Density-matrix conditions for a 12-site piece of the triangular lattice in the Hubbard model

The sites, with one orbital each, lie on a triangular grid:

   1   2
 3   4   5   6
   7   8   9  10
        11  12

The 23 nearest-neighbour bonds are 1–2, 3–4–5–6, 7–8–9–10, 11–12, 1–3, 1–4, 2–4, 2–5, 3–7, 4–7, 4–8, 5–8, 5–9, 6–9, 6–10, 8–11, 9–11, 9–12 and 10–12. The Hamiltonian is H = −t Σ hᵢⱼ + U Σ nᵢ↑nᵢ↓, where hᵢⱼ = Σσ (c†ᵢσ cⱼσ + h.c.) hops along a bond. Here t = 1 and U = 8, so energies are in units of t.

We bound E₀, the lowest energy of this finite lattice model with eight electrons and any spin, by minimizing ⟨H⟩ under conditions that every two-electron density matrix obeys. The dual solutions are verified in interval arithmetic.

Bounds are rounded outwards (lower ones down, upper ones up). Gaps, gains and their percentages come from the printed numbers.

The one-electron levels are −4.193, −2.935, −1.303, −1, −0.618, 0.463, 1, 1.193, 1.473, 1.618, 2 and 2.303, so eight free electrons close a shell below a gap of 0.382. The best determinant found, with Sᶻ = 1, gives E₀ ≤ −10.686 and a Lanczos vector of spin 0 over 245,025 determinants gives E₀ ≤ −13.224, a correlation energy of 2.538.

Averaged over spin rotations and the four permutations of the sites that preserve H, the one- and two-electron density matrices have 1431 distinct entries, which fix ⟨H⟩ and are tied by ⟨Σnᵢ⟩ = 8 and ⟨c†c(Σnᵢ − 8)⟩ = 0. Condition D asks for ⟨A†A⟩ ≥ 0 for every combination A of products cc, which gives blocks of 78 singlet and 66 triplet pairs. Alone, it lets all 28 electron pairs take the ground state of two electrons with the one-body terms divided by 7. That energy is at least −1.0901 for a singlet and −1.0183 for a triplet, so E₀ ≥ 28×(−1.0901) = −30.5228. This puts 7.05 electrons in one orbital.

Q does the same for c†c†, and G for c†c less a constant, with 144 charge and 144 spin operators. T1 and T2 ask for ⟨A†A + AA†⟩ ≥ 0 with A made of ccc or of c†cc, in which three-electron terms cancel. Here their terms lie on at most two sites or on one of the 50 connected triples. Symmetry splits the blocks further.

conditions | largest block | seconds | E₀ ≥ | gap/correlation energy
DQ | 25 | 2.2 | −16.940 | 146%
DG | 38 | 5.8 | −14.697 | 58%
DQG | 38 | 7.1 | −14.538 | 52%
DQG + T1 | 59 | 9.4 | −14.370 | 45%
DQG + T2 terms within a bond | 40 | 6.2 | −14.491 | 50%
DQG + T2 terms on any two sites | 106 | 8.2 | −14.397 | 46%
DQG + T1 + T2 | 181 | 35 | −14.040 | 32%

The optima found violate the missing conditions by these lowest eigenvalues, for A with a unit vector of coefficients over distinct products of spin orbitals.

optimum | Q (singlet, triplet) | G (charge, spin) | T1 (spin ½, 3/2) | T2 (spin ½, 3/2)
D | −2.8, −2.8 | −5.5, −21 | −2.6, −2.2 | −14, −14
DQ | imposed | −0.23, −0.39 | −0.073, −0.029 | −0.32, −0.33
DG | −0.14, ≥ 0 | imposed | −0.054, −0.0032 | −0.068, −0.022
DQG | imposed | imposed | −0.020, ≥ 0 | −0.041, −0.023
DQG + T1 | imposed | imposed | imposed | −0.036, −0.021

A most violated T2 operator at the DQG optimum has 1%, 79% and 20% of its weight on one, two and three sites. Of the 0.498 that T1 and T2 gain together, T1 alone brings 34% and T2 within bonds 9%. Taking one block out of DQG lowers its unrounded bound by 3.379 for D's singlets, 0.803 for G's spin block, 0.159 for Q's singlets, 0.083 for G's charge block and 0.055 for D's triplets, and by under 0.001 for Q's triplets. Some of the uncertified optimal moments compare with the symmetry-averaged trial state's as follows.

moment | DQ | DQG | all five | trial state
⟨n₁⟩ | 0.666 | 0.666 | 0.667 | 0.698
⟨n₂⟩ | 0.654 | 0.683 | 0.682 | 0.651
⟨n₄⟩ | 0.647 | 0.624 | 0.621 | 0.610
⟨n₅⟩ | 0.712 | 0.678 | 0.680 | 0.691
⟨n₁↑n₁↓⟩ | 0.003 | 0.011 | 0.016 | 0.024
⟨n₂↑n₂↓⟩ | 0.002 | 0.011 | 0.015 | 0.017
⟨n₄↑n₄↓⟩ | 0.004 | 0.022 | 0.029 | 0.034
⟨n₅↑n₅↓⟩ | 0.006 | 0.018 | 0.025 | 0.038
⟨h₁₂⟩ | 0.816 | 0.781 | 0.757 | 0.659
⟨h₁₃⟩ | 0.879 | 0.748 | 0.736 | 0.857
⟨h₁₄⟩ | 0.770 | 0.713 | 0.709 | 0.693
⟨h₂₄⟩ | 0.734 | 0.678 | 0.681 | 0.700
⟨h₂₅⟩ | 0.823 | 0.712 | 0.725 | 0.717
⟨S₁·S₂⟩ | −0.200 | −0.119 | −0.118 | −0.074
⟨S₁·S₃⟩ | −0.256 | −0.104 | −0.102 | −0.215
⟨S₁·S₄⟩ | −0.189 | −0.110 | −0.105 | −0.081
⟨S₂·S₄⟩ | −0.176 | −0.093 | −0.092 | −0.099
natural occupation 3 | 1.876 | 1.553 | 1.587 | 1.640
natural occupation 4 | 1.443 | 1.195 | 1.216 | 1.525
natural occupation 5 | 0.369 | 0.729 | 0.690 | 0.441
natural occupation 6 | 0.063 | 0.182 | 0.172 | 0.164

As the electron number N varies, the first three rungs give these lower bounds.

N | best determinant | trial spin | E₀ ≤ | DQ | DG | DQG | last gap/correlation energy
4 | −11.350 | 0 | −12.608 | −13.315 | −12.675 | −12.659 | 4.1%
5 | −11.698 | 1/2 | −13.334 | −14.693 | −13.667 | −13.639 | 19%
6 | −11.745 | 0 | −13.736 | −15.722 | −14.342 | −14.289 | 28%
7 | −11.602 | 1/2 | −13.774 | −16.509 | −14.725 | −14.635 | 40%
8 | −10.686 | 0 | −13.224 | −16.940 | −14.697 | −14.538 | 52%
9 | −9.679 | 1/2 | −12.280 | −16.988 | −14.155 | −13.960 | 65%
10 | −8.902 | 0 | −10.991 | −16.476 | −12.958 | −12.795 | 86%